Pairing of 24 active spin-½ atoms in shells of a 2:1 prolate trap: quasi-spin bounds

Above three frozen levels, the model keeps six levels at ε = 0, 1, 2, 3, 4, 5 (in model units), with room for Ω = 3, 6, 6, 10, 10, 15 time-reversed pairs. All 24 spin-½ atoms are paired (seniority 0). With p_j pairs in level j, and S₊ = Σ S_j₊ creating a pair in any state,
H = 2 p₂ + 4 p₃ + 6 p₄ + 8 p₅ + 10 p₆ − G S₊S₋, G = 0.25.
Bound the lowest energy E in this sector.

Bounds are rounded outwards (lower ones down, upper ones up), and the terms that go into them to the safe side. Gaps come from the printed numbers, unless stated otherwise.

The levels are quasi-spins 3/2, 3, 3, 5, 5, 15/2, with S_j₊S_j₋ = p_j(Ω_j − p_j + 1). The Fermi sea p = (3, 6, 3, 0, 0, 0) gives E ≤ 24 − 0.25·(3·1 + 6·1 + 3·4) = 18.75. The total quasi-spin is ≤ 25, so its Casimir gives S₊S₋ ≤ 12·39 = 468 and E ≥ 24 − 0.25·468 = −93. The state φ that attains 468 fills each level to 6/25, and has energy (6/25)·326 − 117 ≤ −38.7.

Schur complement. The state φ draws 12 of 50 places without replacement, so its energy variance is (12·38/49)·[2620/50 − (326/50)²] ≤ 92.04. Orthogonal to φ the quasi-spin is ≤ 24, so S₊S₋ ≤ 11·38 and H ≥ 24 − 0.25·418 = −80.5. The lower root of (−38.76 − E)(−80.5 − E) = 92.04 gives E ≥ −82.6.

Pair vibrations (RPA). Close the lowest two levels, with nine pairs and energy 12. Let b = S_j₋/√Ω_j above and S_j₊/√Ω_j below. Then b†b is at most the number of excitations and [b, b†] ≤ 1, so Bogoliubov's sum of squares for true bosons, if stable, still bounds H from below. Give the bosons the coupling 0.048, and bound the other 0.202 of G by the Casimir. The modes solve
3/z + 6/(z − 2) + 6/(4 − z) + 10/(6 − z) + 10/(8 − z) + 15/(10 − z) = 1/0.048.
At z = 3.11 the left side is at most 0.97 + 5.41 + 6.75 + 3.47 + 2.05 + 2.18 < 1/0.048, so this chemical potential is stable, and the roots below that are ≤ 0.17 and 2.78. Their shifts from the closed levels give the zero-point energy, and the three extra pairs count at the chemical potential, so E ≥ 12 + 3·3.11 − (0.17 − 0) − (2.78 − 2) − 0.202·468 ≥ −74.2.

Two-level pieces. Write H as a sum of five pieces, each with one step of the spectrum and a share of G, so that E is at least the sum of their minima. With q pairs above level k, a piece is tridiagonal in q, for two quasi-spins that Perron–Frobenius makes maximal.
k | piece | quasi-spins | q | lowest ≥
1 | 2 q − 0.0325 S₊S₋ | 3/2, 47/2 | 9 to 12 | 5.58
2 | 2 q − 0.055 S₊S₋ | 9/2, 41/2 | 3 to 12 | −8.53
3 | 2 q − 0.065 S₊S₋ | 15/2, 35/2 | 0 to 12 | −16.31
4 | 2 q − 0.0575 S₊S₋ | 25/2, 25/2 | 0 to 12 | −18.04
5 | 2 q − 0.04 S₊S₋ | 35/2, 15/2 | 0 to 12 | −14.50
Piece 1 has diagonal (6.495, 7.52, 8.675, 9.96) and off-diagonal −0.0325·(√1140, √1628, 36). Shifted by −5.58, its pivots are 0.915, 0.624, 0.339, 0.35 > 0.
Summing all five, E ≥ −51.8.

Barta. No off-diagonal element of H is positive, so E is at least the least local energy Hψ/ψ of any ψ > 0. With the amplitude Π x_j^p_j on each placement of the 12 pairs, Hψ/ψ = Σ 2ε_j p_j − G[12 + (Σ p_j/x_j)(Σ (Ω_j − p_j) x_j)]. For x = 1, 0.864, 0.696, 0.582, 0.504, 0.444, the five lowest of the 4,397 fillings p and the highest are
(3, 0, 0, 9, 0, 0): 54 − 0.25·(12 + 18.464·21.642) ≥ −48.90
(3, 0, 6, 3, 0, 0): 42 − 0.25·(12 + 16.776·20.958) ≥ −48.90
(0, 0, 0, 0, 0, 12): 120 − 0.25·(12 + 27.028·24.552) ≥ −48.90
(0, 0, 0, 10, 2, 0): 76 − 0.25·(12 + 21.1504·23.052) ≥ −48.89
(3, 3, 6, 0, 0, 0): 30 − 0.25·(12 + 15.093·20.112) ≥ −48.89
(0, 6, 0, 0, 0, 6): 72 − 0.25·(12 + 20.458·22.032) ≥ −43.69
So E ≥ −48.90.

The projected BCS state (S₁₊ + 0.83 S₂₊ + 0.69 S₃₊ + 0.58 S₄₊ + 0.49 S₅₊ + 0.43 S₆₊)¹²|0⟩/12! has a squared norm of about 502930, the t¹² coefficient of (1 + t)³ (1 + 0.6889 t)⁶ (1 + 0.4761 t)⁶ (1 + 0.3364 t)¹⁰ (1 + 0.2401 t)¹⁰ (1 + 0.1849 t)¹⁵. It has ⟨p⟩ ≈ 1.46, 2.36, 1.84, 2.37, 1.80, 2.17 and, from unrounded values, Σ 2ε_j⟨p_j⟩ ≤ 62.3891 and ⟨S₊S₋⟩ ≥ 435.6868, so E ≤ 62.3891 − 0.25·435.6868 ≤ −46.532. Barta's least and greatest local energies Hψ/ψ for a converged ψ > 0 (4,397 components, 0.1 s) give −46.538 ≤ E ≤ −46.537, with ⟨p⟩ ≈ 1.47, 2.35, 1.83, 2.36, 1.83, 2.16. That upper bound is a gain of 65.287 on the sea, of which this projected state misses 0.0077%.

The column G = 0.25 gives the gap from each lower bound above to −46.537, as a share of that gain. The other two use their own gains, and retuned, unrounded bounds.
method | G = 0.0625 | G = 0.25 | G = 1 | time
Casimir | 1065% | 71% | 13% | <1 ms
Schur | 1007% | 55% | 2.6% | <1 ms
bosons | 277% | 42% | 8.5% | 0.1 s
two-level pieces | 213% | 8.1% | 0.33% | 80 ms
Barta | 141% | 3.6% | 0.13% | 70 ms